Energy bounds for the spin-3/2 transverse-field Ising chain with bonds from the substitution A → AB, B → BABB

An infinite chain has spins Sₙ of length 3/2 (ħ = 1). A bond of type A adds −0.5 SˣₙSˣₙ₊₁ to H, and one of type B adds −SˣₙSˣₙ₊₁. Each site adds −2.25 Sᶻₙ. The letters are those of the infinite word that A → AB, B → BABB generates. Bound the ground-state energy per site, e.

Bounds are rounded outwards (lower ones down, upper ones up). Gaps come from the printed bounds.

The word begins ABBABBBABBABBABBBABBBABB. The letter counts transform by [[1, 1], [1, 3]], with leading eigenvalue 2 + √2, so A and B have frequencies (2 − √2)/2 and √2/2. Counting longer words in the substituted ones gives theirs likewise. Share each term equally among the windows of three spins that hold it. H is the sum of the windows' operators, so e is at least the mean of their lowest levels.

bonds | frequency | operator | lowest level
AB | (2 − √2)/2 | −0.25 Sˣ₁Sˣ₂ − 0.5 Sˣ₂Sˣ₃ − 0.75 Sᶻ₁ − 0.75 Sᶻ₂ − 0.75 Sᶻ₃ | −3.5249
BA | (2 − √2)/2 | −0.5 Sˣ₁Sˣ₂ − 0.25 Sˣ₂Sˣ₃ − 0.75 Sᶻ₁ − 0.75 Sᶻ₂ − 0.75 Sᶻ₃ | −3.5249
BB | −1 + √2 | −0.5 Sˣ₁Sˣ₂ − 0.5 Sˣ₂Sˣ₃ − 0.75 Sᶻ₁ − 0.75 Sᶻ₂ − 0.75 Sᶻ₃ | −3.6670

So e ≥ −3.5838.

On four spins equal shares give −3.5619. Shares may depend on the word, if they still add up along the chain. These optimized and rounded ones do better:

bonds | frequency | operator | lowest level
ABB | (2 − √2)/2 | −0.25 Sˣ₁Sˣ₂ − 0.75 Sˣ₂Sˣ₃ − 0.25 Sˣ₃Sˣ₄ − 0.25 Sᶻ₁ − 1.75 Sᶻ₂ − 1.25 Sᶻ₃ − 0.25 Sᶻ₄ | −5.4389
BAB | (2 − √2)/2 | 0 | 0.0000
BBA | (2 − √2)/2 | −0.25 Sˣ₁Sˣ₂ − 0.75 Sˣ₂Sˣ₃ − 0.25 Sˣ₃Sˣ₄ − 0.25 Sᶻ₁ − Sᶻ₂ − 1.75 Sᶻ₃ − 0.25 Sᶻ₄ | −5.0982
BBB | (−4 + 3√2)/2 | −0.25 Sˣ₁Sˣ₂ − 0.5 Sˣ₂Sˣ₃ − 0.25 Sˣ₃Sˣ₄ − 0.25 Sᶻ₁ − 0.75 Sᶻ₂ − Sᶻ₃ − 0.25 Sᶻ₄ | −3.6056

So e ≥ −3.5237.

From above, cut the chain into blocks in symmetrized ground states, so that cut bonds average to zero. For example, open blocks have ground energies −6.782 for A, −6.884 for B, −13.844 for ABB, −13.818 for BAB and −13.981 for BBB. Optimized cuts give e ≤ −3.433 for blocks of up to 2 spins, −3.485 for 4, −3.490 for 6 and −3.493 for 8. With up to six, the main blocks are BBABB (52% of the spins) and BBB (48%). After 5 substitutions A and B become blocks of 232 and 560 spins that tile the chain with the frequencies of A and B. On them, matrix-product states of bond dimension 16 have energies of at most −812.45 and −1961.36, so the mean energy over the mean length gives e ≤ −3.502.

In the optimized lower bounds below, each window may pass to the next any operator on their common spins, which can beat the shares printed above. A gap is the distance to −3.502, as a fraction of |e| ≈ 3.502.

spins | words | equal shares | gap | optimized | gap | time
3 | 3 | −3.5838 | 2.3% | −3.543 | 1.2% | 0.2 s
4 | 4 | −3.5619 | 1.7% | −3.517 | 0.43% | 9 s

Hence −3.517 ≤ e ≤ −3.502. The lower bound comes from the optimized windows of four spins in this table, by a separate certificate that is not printed.